28 free fermions in a polyomino of 14 squares

· · A B ·
· · C D ·
E F G H I
J K L M ·
· · N · ·

A to N are unit squares. Spinless fermions fill the lowest 28 levels λₙ of the continuum −∇² in their union, which has hard walls. Bound each level and the total energy. Which particle numbers close a shell?

Bounds, including those on the gaps between levels, are rounded outwards (lower ones down, upper ones up). Gaps and percentages come from the printed bounds.

With area 14, the Li–Yau bound on the sum is 2π×28²/14 ≥ 351.8. Cutting the region into rectangles, and freeing each side that isn't entirely wall, lowers every level. A rectangle's levels are π² times the sum of (half-waves/length)² along x and y:

piece | size | hard on | levels/π²
ABCD | 2×2 | left, right, top | (1/2)² + (1/4)² = 5/16; (1/2)² + (3/4)² = 13/16; 1 + (1/4)² = 17/16; 1 + (3/4)² = 25/16; (1/2)² + (5/4)² = 29/16; (3/2)² + (1/4)² = 37/16; 1 + (5/4)² = 41/16; too high: (3/2)² + (3/4)² = 45/16
EFJK | 2×2 | left, bottom, top | (1/4)² + (1/2)² = 5/16; (3/4)² + (1/2)² = 13/16; (1/4)² + 1 = 17/16; (3/4)² + 1 = 25/16; (5/4)² + (1/2)² = 29/16; (1/4)² + (3/2)² = 37/16; (5/4)² + 1 = 41/16; too high: (3/4)² + (3/2)² = 45/16
GHLM | 2×2 | no side | 0 + 0 = 0; 0 + (1/2)² = 1/4; (1/2)² + 0 = 1/4; (1/2)² + (1/2)² = 1/2; 0 + 1 = 1; 1 + 0 = 1; (1/2)² + 1 = 5/4; 1 + (1/2)² = 5/4; 1 + 1 = 2; 0 + (3/2)² = 9/4; (3/2)² + 0 = 9/4; (1/2)² + (3/2)² = 5/2; (3/2)² + (1/2)² = 5/2; too high: 1 + (3/2)² = 13/4
I | 1×1 | right, bottom, top | (1/2)² + 1 = 5/4; too high: (3/2)² + 1 = 13/4
N | 1×1 | left, right, bottom | 1 + (1/2)² = 5/4; too high: 1 + (3/2)² = 13/4

Hard partitions raise every level:

piece | size | levels/π²
ABCDGHLM | 2×4 | (1/2)² + (1/4)² = 5/16; (1/2)² + (1/2)² = 1/2; (1/2)² + (3/4)² = 13/16; 1 + (1/4)² = 17/16; (1/2)² + 1 = 5/4; 1 + (1/2)² = 5/4; 1 + (3/4)² = 25/16; (1/2)² + (5/4)² = 29/16; 1 + 1 = 2; (3/2)² + (1/4)² = 37/16; (1/2)² + (3/2)² = 5/2; (3/2)² + (1/2)² = 5/2; 1 + (5/4)² = 41/16; (3/2)² + (3/4)² = 45/16; 1 + (3/2)² = 13/4; (3/2)² + 1 = 13/4; (1/2)² + (7/4)² = 53/16; (3/2)² + (5/4)² = 61/16; too high: 1 + (7/4)² = 65/16
EFJK | 2×2 | (1/2)² + (1/2)² = 1/2; (1/2)² + 1 = 5/4; 1 + (1/2)² = 5/4; 1 + 1 = 2; (1/2)² + (3/2)² = 5/2; (3/2)² + (1/2)² = 5/2; 1 + (3/2)² = 13/4; (3/2)² + 1 = 13/4; too high: (1/2)² + 2² = 17/4
I, N | 1×1 | 1 + 1 = 2; too high: 1 + 2² = 5

Crouzeix–Raviart levels μₙ on triangles of diameter at most h give 1/λₙ ≤ 1/μₙ + (0.1893h)² (Liu). This proves λ₃₂ ≥ 37.1, which lets the Lehmann–Goerisch method turn 31 piecewise polynomial Ritz functions into lower bounds. Level by level, there are four lower bounds and two upper ones:

n | ≥ cut | ≥ enclosing 5×5 box | ≥ Liu | ≥ Lehmann | ≤ Ritz | ≤ partitioned
1 | 0 | 0.78 | 2.19 | 2.20854 | 2.20856 | 3.09
2 | 2.46 | 1.97 | 3.68 | 3.69659 | 3.69660 | 4.94
3 | 2.46 | 1.97 | 4.76 | 4.78298 | 4.78299 | 4.94
4 | 3.08 | 3.15 | 6.64 | 6.68382 | 6.68385 | 8.02
5 | 3.08 | 3.94 | 7.55 | 7.60695 | 7.60697 | 10.49
6 | 4.93 | 3.94 | 9.74 | 9.81862 | 9.81865 | 12.34
7 | 8.01 | 5.13 | 10.02 | 10.09542 | 10.09545 | 12.34
8 | 8.01 | 5.13 | 11.70 | 11.77099 | 11.77100 | 12.34
9 | 9.86 | 6.71 | 12.05 | 12.12195 | 12.12197 | 12.34
10 | 9.86 | 6.71 | 12.77 | 12.85636 | 12.85639 | 15.43
11 | 10.48 | 7.10 | 14.58 | 14.68683 | 14.68685 | 17.89
12 | 10.48 | 7.89 | 14.73 | 14.85617 | 14.85621 | 19.74
13 | 12.33 | 7.89 | 16.41 | 16.52062 | 16.52064 | 19.74
14 | 12.33 | 9.86 | 17.80 | 17.94910 | 17.94912 | 19.74
15 | 12.33 | 9.86 | 17.82 | 17.97688 | 17.97692 | 19.74
16 | 12.33 | 10.26 | 19.60 | 19.73920 | 19.73921 | 22.83
17 | 15.42 | 10.26 | 21.51 | 21.75638 | 21.75644 | 24.68
18 | 15.42 | 11.44 | 22.10 | 22.34242 | 22.34251 | 24.68
19 | 17.88 | 11.44 | 23.61 | 23.89186 | 23.89198 | 24.68
20 | 17.88 | 12.63 | 23.91 | 24.17775 | 24.17783 | 24.68
21 | 19.73 | 13.42 | 24.14 | 24.40586 | 24.40598 | 25.30
22 | 22.20 | 13.42 | 24.96 | 25.22550 | 25.22568 | 27.76
23 | 22.20 | 14.60 | 27.07 | 27.38882 | 27.38911 | 32.08
24 | 22.82 | 14.60 | 27.17 | 27.52747 | 27.52788 | 32.08
25 | 22.82 | 15.79 | 29.21 | 29.62693 | 29.62740 | 32.08
26 | 24.67 | 15.79 | 29.58 | 29.92982 | 29.93056 | 32.08
27 | 24.67 | 16.18 | 31.60 | 32.07280 | 32.07397 | 32.70
28 | 25.29 | 16.18 | 31.68 | 32.07574 | 32.07749 | 37.63

Below, bracketing sums the cut and partitioned columns, and the finer Liu row and the last row sum theirs. The other rows are separate runs. Rows with a polynomial degree use Lehmann–Goerisch and Ritz, on meshes that are plain or graded towards the re-entrant corners. Liu's totals are compared with the last upper bound.

method | size | total ≥ | total ≤ | gap/upper | time
bracketing | 5 and 4 pieces | 373 | 567 | 34% | –
Liu, h = 0.35 | 632 edges | 437.2 | – | 13% | 90 ms
Liu, h = 0.088 | 10592 edges | 498.5 | – | 1.1% | 2.0 s
degree 2 | 185 functions | no bound, as Ritz value 31 is 38.38 | 529.1 | – | 10 ms
degree 3 | 445 functions | 497.2 | 505.5 | 1.6% | 60 ms
degree 3, graded | 955 functions | 500.4 | 504.8 | 0.87% | 0.1 s
degree 5, graded | 4201 functions | 503.7923 | 503.7983 | 0.0012% | 0.6 s

With λ₂₉ ≥ 33.78688, the lower bounds' mean spacing is 1.13. The widest proved gaps follow five particles (at least 2.21, or 2.0 spacings), 22 particles (at least 2.16, or 1.9 spacings) and 26 particles (at least 2.14, or 1.9 spacings). Even the narrowest, after 27 particles, is at least 0.0017, so all 28 levels are simple.